Temple and Schur bounds for Cr₄Gd as a fan of 3 triangles

Sites 1, 3, 4, 5 are Cr³⁺ (s = 3/2); site 2 is Gd³⁺ (s = 7/2). H = Σ J Sᵢ·Sⱼ over 7 bonds (model values, cm⁻¹):
J = 20 on 1–5, 3–5, 4–5
J = 3 on 3–4
J = 2 on 1–2, 2–3, 2–5
Bound E(S), the lowest energy of total spin S, and find the ground state's spin.

Bounds are rounded outwards (lower ones down, upper ones up), and the squared elements w and the terms of Schur's sum are rounded up. Errors and differences come from the printed numbers.

With S(…) summing spins, H is H₀ = 3 S₃·S₄ + 20 S(1,3,4)·S₅ + 2 S(1,3,4,5)·S₂ plus V = −2 S₂·S₄. If S(3,4), S(1,3,4) and S(1,3,4,5) have spins a, b and c, H₀ has Kambe's levels ε = 1.5 a(a+1) − 10 b(b+1) + 9 c(c+1) + S(S+1) − 64.5. Also −2 S₂·S₄ ≥ −2×(7/2)×(3/2) = −10.5.

By Weyl, a sector's nth level is at least its nth ε − 10.5; ρ is this bound for n = 2. Its first Kambe state has ⟨H⟩ = η ≥ E, where each bond of V adds J × projection factors × the dot product of the groups it joins. V's squared elements w to other states follow from 6j symbols, and only nonzero ones are listed. Temple gives E ≥ η − Σw/(ρ − η) if η < ρ. The Schur complement gives E ≥ L if L < ρ and Σ w/(ε − 10.5 − L) ≤ η − L.

S = 1/2, 16 multiplets: (a, b, c) = (3, 9/2, 3) at ε = −185.25, (3, 9/2, 4) at −113.25, (2, 7/2, 3) at −104.25, (3, 7/2, 3) at −95.25, …
  η = −185.25 − 2×(11/24)×(−27/2) = −172.875, and ρ = −123.75.
  To (3, 9/2, 4) at −113.25: w = 2²×77/768 < 0.4011
  To (2, 7/2, 3) at −104.25: w = 2²×1215/1024 < 4.747
  To (3, 7/2, 3) at −95.25: w = 2²×405/1024 < 1.583
  To (2, 7/2, 4) at −32.25: w = 2²×1/1024 < 0.003907
  To (3, 7/2, 4) at −23.25: w = 2²×1/3072 < 0.001303
  Temple: E ≥ −172.875 − 6.73631/49.125 ≥ −173.0122.
  Schur: L = −172.9883 works, as 0.4011/49.2383 + 4.747/58.2383 + 1.583/67.2383 + 0.003907/130.2383 + 0.001303/139.2383 ≤ 0.00815 + 0.08151 + 0.02355 + 0.00003 + 0.00001 = 0.11325 ≤ 0.1133.

S = 3/2, 30 multiplets: (a, b, c) = (3, 9/2, 3) at ε = −182.25, (2, 7/2, 2) at −155.25, (3, 7/2, 2) at −146.25, (3, 9/2, 4) at −110.25, …
  η = −182.25 − 2×(11/24)×(−12) = −171.25, and ρ = −165.75.
  To (2, 7/2, 2) at −155.25: w = 2²×675/448 < 6.027
  To (3, 7/2, 2) at −146.25: w = 2²×225/448 < 2.009
  To (3, 9/2, 4) at −110.25: w = 2²×55/144 < 1.528
  To (2, 7/2, 3) at −101.25: w = 2²×15/16 = 3.75
  To (3, 7/2, 3) at −92.25: w = 2²×5/16 = 1.25
  To (2, 7/2, 4) at −29.25: w = 2²×5/1344 < 0.01489
  To (3, 7/2, 4) at −20.25: w = 2²×5/4032 < 0.004961
  Temple: E ≥ −171.25 − 14.583851/5.5 ≥ −173.9017.
  Schur: L = −172.395 works, as 6.027/6.645 + 2.009/15.645 + 1.528/51.645 + 3.75/60.645 + 1.25/69.645 + 0.01489/132.645 + 0.004961/141.645 ≤ 0.907 + 0.12842 + 0.02959 + 0.06184 + 0.01795 + 0.00012 + 0.00004 = 1.14496 ≤ 1.145.

S = 5/2, 40 multiplets: (a, b, c) = (3, 9/2, 3) at ε = −177.25, (2, 7/2, 2) at −150.25, (3, 7/2, 2) at −141.25, (1, 5/2, 1) at −122.25, …
  η = −177.25 − 2×(11/24)×(−19/2) = −4045/24, between −168.54166667 and −168.54166666, and ρ = −160.75.
  To (2, 7/2, 2) at −150.25: w = 2²×25/7 < 14.28572
  To (3, 7/2, 2) at −141.25: w = 2²×25/21 < 4.761905
  To (3, 9/2, 4) at −105.25: w = 2²×605/768 < 3.151042
  To (2, 7/2, 3) at −96.25: w = 2²×1805/3072 < 2.350261
  To (3, 7/2, 3) at −87.25: w = 2²×1805/9216 < 0.7834202
  To (2, 7/2, 4) at −24.25: w = 2²×55/7168 < 0.03069197
  To (3, 7/2, 4) at −15.25: w = 2²×55/21504 < 0.01023066
  Temple: E ≥ −168.54166667 − 25.37327083/7.79166666 ≥ −171.7982.
  Schur: L = −170.3855 works, as 14.28572/9.6355 + 4.761905/18.6355 + 3.151042/54.6355 + 2.350261/63.6355 + 0.7834202/72.6355 + 0.03069197/135.6355 + 0.01023066/144.6355 ≤ 1.48261326 + 0.2555287 + 0.0576739 + 0.03693318 + 0.01078564 + 0.00022629 + 0.00007074 = 1.84383171 ≤ 1.84383333.

S = 7/2, 44 multiplets: (a, b, c) = (3, 9/2, 3) at ε = −170.25, (2, 7/2, 2) at −143.25, (3, 7/2, 2) at −134.25, (1, 5/2, 1) at −115.25, …
  η = −170.25 − 2×(11/24)×(−6) = −164.75, and ρ = −153.75.
  To (2, 7/2, 2) at −143.25: w = 2²×2475/448 < 22.0983
  To (3, 7/2, 2) at −134.25: w = 2²×825/448 < 7.36608
  To (3, 9/2, 4) at −98.25: w = 2²×11/9 < 4.88889
  To (2, 7/2, 3) at −89.25: w = 2²×15/64 = 0.9375
  To (3, 7/2, 3) at −80.25: w = 2²×5/64 = 0.3125
  To (2, 7/2, 4) at −17.25: w = 2²×1/84 < 0.0476191
  To (3, 7/2, 4) at −8.25: w = 2²×1/252 < 0.0158731
  Temple: E ≥ −164.75 − 35.6667622/11 ≥ −167.9925.
  Schur: L = −166.87 works, as 22.0983/13.12 + 7.36608/22.12 + 4.88889/58.12 + 0.9375/67.12 + 0.3125/76.12 + 0.0476191/139.12 + 0.0158731/148.12 ≤ 1.6843217 + 0.3330055 + 0.0841172 + 0.0139676 + 0.0041054 + 0.0003423 + 0.0001072 = 2.1199669 ≤ 2.12.

Diagonalization certifies −172.963540 ≤ E(1/2) ≤ −172.963539. Errors from that upper end, relative to η − E ≈ −172.875 + 172.963539 = 0.088539, with Schur and Ritz keeping the lowest Kambe states exactly:
  Weyl: ≥ −195.75 (25736%)
  Temple: ≥ −173.0122 (55%)
  1 state: ≥ −172.9883 (28%), ≤ −172.875 (100%)
  2 states: ≥ −172.9868 (26%), ≤ −172.8806 (94%)
  3 states: ≥ −172.9698 (7.1%), ≤ −172.9433 (23%)
  5 states: ≥ −172.963548 (0.010%), ≤ −172.963475 (0.072%)
With the true second level, about −101.77, in place of ρ, Temple's formula would give −172.875 − 6.73631/71.105 ≈ −172.9697, an error of 7.0%.

For other spins Weyl gives E(9/2) ≥ −171.75 from (3, 9/2, 3), E(11/2) ≥ −160.75 from (3, 9/2, 3), E(13/2) ≥ −147.75 from (3, 9/2, 3), and no less for the rest. So S = 1/2 is lowest, by between −172.395 + 172.963539 = 0.568539 and −171.25 + 172.96354 = 1.71354 cm⁻¹.